Bazley's projection for a perturbed oscillator in three dimensions

(a) A particle in three dimensions has H = −∇² + V with V = V₀ + P, V₀ = r² and P = 6/(r² + 1) (ħ²/2m = 1). E₀ is its lowest energy with angular momentum ℓ = 1. Bound E₀ from below using only matrix elements of 1/P.
(b) As in (a), with V₀ = 4r².

Bounds are rounded outwards (lower ones down, upper ones up). Gaps and percentages come from the rounded numbers as printed.

(a) Writing ψ = rYf(r), with Y a spherical harmonic, makes f a radial function in 5 dimensions, with ∇²f = f″ + 4f′/r and weight r⁴.

With V₀ alone the levels are eₙ = 4n + 5, so E₀ ≥ 5. As P > 0, Cauchy–Schwarz gives P ≥ Σ|φᵢ⟩(M⁻¹)ᵢⱼ⟨φⱼ| over the first few eigenfunctions, with Mᵢⱼ = (φᵢ, φⱼ/P). This leaves all other levels unmoved. Here 1/P = r²/6 + 1/6. In units of ‖φ₀‖², integrals are averages over e^(−r²), with ⟨rⁿ⁺²⟩/⟨rⁿ⟩ = (n + 5)/2.

Start with φ₀ = e^(−r²/2):
  M₀₀ = ⟨1/6 + r²/6⟩ = 1/6 + 5/12 = 7/12
The lowest level moves to 5 + 12/7 = 47/7, which is under e₁ = 9 and so bounds E₀.

Add φ₁ = (1 − 2r²/5)e^(−r²/2), of energy 9 and squared norm 2/5:
  M₀₁ = ⟨1/6 + r²/10 − r⁴/15⟩ = 1/6 + 1/4 − 7/12 = −1/6
  M₁₁ = ⟨1/6 + r²/30 − 8r⁴/75 + 2r⁶/75⟩ = 1/6 + 1/12 − 14/15 + 21/20 = 11/30
On this span the operator is diag(e) + M⁻¹diag(‖φ‖²) = [[467/67, 24/67], [60/67, 687/67]]. Its characteristic equation 67E² − 1154E + 4767 = 0 has no root below 6.875, which is under e₂ = 13 and so bounds E₀.

Add φ₂ = (1 − 4r²/5 + 4r⁴/35)e^(−r²/2), of energy 13 and squared norm 8/35:
  M₀₂ = ⟨1/6 + r²/30 − 4r⁴/35 + 2r⁶/105⟩ = 1/6 + 1/12 − 1 + 3/4 = 0
  M₁₂ = ⟨1/6 − r²/30 − 67r⁴/525 + 34r⁶/525 − 4r⁸/525⟩ = 1/6 − 1/12 − 67/60 + 51/20 − 33/20 = −2/15
  M₂₂ = ⟨1/6 − r²/10 − 64r⁴/525 + 4r⁶/35 − 104r⁸/3675 + 8r¹⁰/3675⟩ = 1/6 − 1/4 − 16/15 + 9/2 − 429/70 + 429/140 = 2/7
On this span the operator is diag(e) + M⁻¹diag(‖φ‖²) = [[5689/809, 360/809, 96/809], [900/809, 8541/809, 336/809], [420/809, 588/809, 11321/809]]. Its characteristic equation 809E³ − 25551E² + 258499E − 832797 = 0 has no root below 6.8941, which is under e₃ = 17 and so bounds E₀.

Upper bound. Take f = (1 + r²)φ with φ = e^(−2r²/3), where the prefactor cancels the denominator of P. Averaging over the normalized φ², ⟨rⁿ⁺²⟩/⟨rⁿ⟩ = 3(n + 5)/8, so ⟨r²⟩ = 15/8, ⟨r⁴⟩ = 315/64 and ⟨r⁶⟩ = 8505/512. Then
  norm = ⟨r⁴ + 2r² + 1⟩ = 315/64 + 15/4 + 1 = 619/64
  kinetic = ⟨16r⁶/9 − 16r⁴/9 + 4r²/9⟩ = 945/32 − 35/4 + 5/6 = 2075/96
  potential = ⟨r⁶ + 2r⁴ + 7r² + 6⟩ = 8505/512 + 315/32 + 105/8 + 6 = 23337/512
and E₀ ≤ (2075/96 + 23337/512)/(619/64) < 6.9475.

So 6.8941 ≤ E₀ ≤ 6.9475, a gap of 2.8% of the shift that P causes (1.90). Numerically (uncertified) E₀ ≈ 6.89992. On the same scale the lower bounds 5.0000, 6.7142, 6.8750 and 6.8941 miss it by 100%, 9.8%, 1.3% and 0.31%, and the upper by 2.5%.

(b) With V₀ alone the levels are eₙ = 2(4n + 5), so E₀ ≥ 10. Here 1/P = r²/6 + 1/6. In units of ‖φ₀‖², integrals are averages over e^(−2r²), with ⟨rⁿ⁺²⟩/⟨rⁿ⟩ = (n + 5)/4.

Start with φ₀ = e^(−r²):
  M₀₀ = ⟨1/6 + r²/6⟩ = 1/6 + 5/24 = 3/8
The lowest level moves to 10 + 8/3 = 38/3, which is under e₁ = 18 and so bounds E₀.

Add φ₁ = (1 − 4r²/5)e^(−r²), of energy 18 and squared norm 2/5:
  M₀₁ = ⟨1/6 + r²/30 − 2r⁴/15⟩ = 1/6 + 1/24 − 7/24 = −1/12
  M₁₁ = ⟨1/6 − r²/10 − 4r⁴/25 + 8r⁶/75⟩ = 1/6 − 1/8 − 7/20 + 21/40 = 13/60
On this span the operator is diag(e) + M⁻¹diag(‖φ‖²) = [[1382/107, 48/107], [120/107, 2142/107]]. Its characteristic equation 107E² − 3524E + 27612 = 0 has no root below 12.845, which is under e₂ = 26 and so bounds E₀.

Upper bound. Take f = (1 + r²)φ with φ = e^(−5r²/4), where the prefactor cancels the denominator of P. Averaging over the normalized φ², ⟨rⁿ⁺²⟩/⟨rⁿ⟩ = (n + 5)/5, so ⟨r²⟩ = 1, ⟨r⁴⟩ = 7/5 and ⟨r⁶⟩ = 63/25. Then
  norm = ⟨r⁴ + 2r² + 1⟩ = 7/5 + 2 + 1 = 22/5
  kinetic = ⟨25r⁶/4 + 5r⁴/2 + r²/4⟩ = 63/4 + 7/2 + 1/4 = 39/2
  potential = ⟨4r⁶ + 8r⁴ + 10r² + 6⟩ = 252/25 + 56/5 + 10 + 6 = 932/25
and E₀ ≤ (39/2 + 932/25)/(22/5) = 2839/220 < 12.905.

So 12.845 ≤ E₀ ≤ 12.905, a gap of 2.1% of the shift that P causes (2.87). Numerically (uncertified) E₀ ≈ 12.8670. On the same scale the lower bounds 10.000, 12.666 and 12.845 miss it by 100%, 7.0% and 0.77%, and the upper by 1.3%.